Temple's bound with a proved gap for a 12-site piece of the triangular lattice in the Hubbard model

The sites, with one orbital each, lie on a triangular grid:

         1
   2   3   4       5
 6   7   8   9  10
              11  12

The 19 nearest-neighbour bonds are 2–3–4, 6–7–…–12, 1–3, 1–4, 2–6, 2–7, 3–7, 3–8, 4–8, 4–9, 5–10, 9–11 and 10–12. The Hamiltonian is H = −t Σ hᵢⱼ + U Σ nᵢ↑nᵢ↓, where hᵢⱼ = Σσ (c†ᵢσ cⱼσ + h.c.) hops along a bond. Here t = 1 and U = 2, so energies are in units of t.

With six electrons and total spin 1, this finite lattice model has 23,166 multiplets, with energies E₀ ≤ E₁ ≤ …. We bound E₀ from both sides, using only products of the Hamiltonian with vectors.

Bounds are rounded outwards: lower ones (including Temple's ρ) down, and upper ones (the mean energies) up. Differences and percentages come from the printed numbers.

Temple's inequality says that a state with mean energy m and variance σ² gives E₀ ≥ m − σ²/(ρ − m), provided that m < ρ ≤ E₁. It follows from ⟨(H − E₀)(H − ρ)⟩ ≥ 0. A Ritz value for E₁ is an upper bound, so it can't serve as ρ. But the repulsion is positive, so no level Eⱼ falls as U grows, and at U = 0 all are known. The one-electron levels are −3.6449, −2.6805, −1.6996, −0.5698, −0.3070, 0.1628, 0.6931, 1, 1.3663, 1.7515, 1.7817 and 2.1463. Listing their occupations from the lowest up, the free triplets begin:

level | occupations | energy
E₀ | 2211 | −14.9202
E₁ | 22101 | −14.6574
E₂ | 221001 | −14.1876
E₃ | 2121 | −13.9393
E₄ | 21201 | −13.6765
E₅ | 2210001 | −13.6573
E₆ | 22011 | −13.5276

The free E₁ gives ρ = −14.658, but at U = 2 the best trial state has m = −13.7794753, which is above it. So start from E₆ ≥ −13.528 and raise U in steps, with the start and the steps planned from the numerical low spectrum up to the final U. Eⱼ ≥ x means that at most j levels lie below x, so finding i of them in a window under x leaves at most j − i below the window, there and at all larger U. Residuals verify each value to 10⁻⁴ (0.4 s in all, without the planning).

U | known | eigenvalues found below that | conclusion
0.15 | E₆ ≥ −13.528 | −13.5554, −13.5887 | E₄ ≥ −13.589
0.5 | E₄ ≥ −13.589 | −13.6050 | E₃ ≥ −13.606
0.9 | E₃ ≥ −13.606 | −13.6164 | E₂ ≥ −13.617
1.9 | E₂ ≥ −13.617 | −13.63492 | E₁ ≥ −13.636

So ρ = −13.636 is valid at U = 2, whereas such a chain from E₃ or E₄ is estimated to end near −13.97 or −13.75. The trial states are Lanczos vectors grown from the free ground triplet, which has Σ⟨nᵢ↑nᵢ↓⟩ = 0.0302 + 0.0440 + 0.0920 + 0.0533 + 0.0054 + 0.0179 + 0.0679 + 0.0705 + 0.0983 + 0.1091 + 0.0652 + 0.0363 = 0.6901, and so m ≈ −14.9202 + 2×0.6901. The tridiagonal matrix begins with −13.54, −5.34, −3.97, −1.51, −2.99 on its diagonal and 1.32, 2.54, 5.42, 5.61 beside it. Lehmann's bound is Temple's for the vector of the same Krylov space that makes it highest. Widths are shares of the 0.240 that m gains in all.

Lanczos steps | m ≥ E₀ | σ² | ρ − m | Temple | width | Lehmann | width
0 | −13.539 | 1.75 | −0.097 | no bound | – | no bound | –
1 | −13.7475 | 0.156 | 0.1115 | −15.15 | 584% | −15.05 | 543%
2 | −13.764 | 0.0557 | 0.128 | −14.20 | 182% | −14.08 | 132%
3 | −13.7709 | 0.0215 | 0.1349 | −13.94 | 70% | −13.88 | 45%
4 | −13.7738 | 0.01023 | 0.1378 | −13.849 | 31% | −13.817 | 18%
6 | −13.7758 | 0.00361 | 0.1398 | −13.802 | 11% | −13.787 | 4.7%
8 | −13.7770 | 0.00350 | 0.1410 | −13.802 | 10% | −13.7824 | 2.3%
10 | −13.7780 | 0.00223 | 0.1420 | −13.794 | 6.7% | −13.7809 | 1.2%
12 | −13.7786 | 0.00166 | 0.1426 | −13.791 | 5.2% | −13.7802 | 0.67%
15 | −13.77922 | 0.000872 | 0.14322 | −13.7854 | 2.6% | −13.77988 | 0.28%
20 | −13.77946 | 0.000056 | 0.14346 | −13.77986 | 0.17% | −13.77958 | 0.050%
25 | −13.7794753 | 0.0000014 | 0.1434753 | −13.779486 | 0.0045% | −13.779481 | 0.0024%

Taking E₀ ≈ −13.7794753, after three steps the upper bound is off by 0.0086 and Temple's by 0.16. The inequality allows the admixed states to sit at ρ, 0.143 above E₀, while their typical excitation energy σ²/(m − E₀) is 0.0215/0.0086 ≈ 2.5. The numerical E₁ ≈ −13.591 in place of ρ would narrow Temple's last bracket by a factor of 1.31. Temple's last bound is −13.779486, and Lehmann's best gives −13.779481 ≤ E₀ ≤ −13.7794753. This triplet is nondegenerate, with the next at least 0.1434753 higher.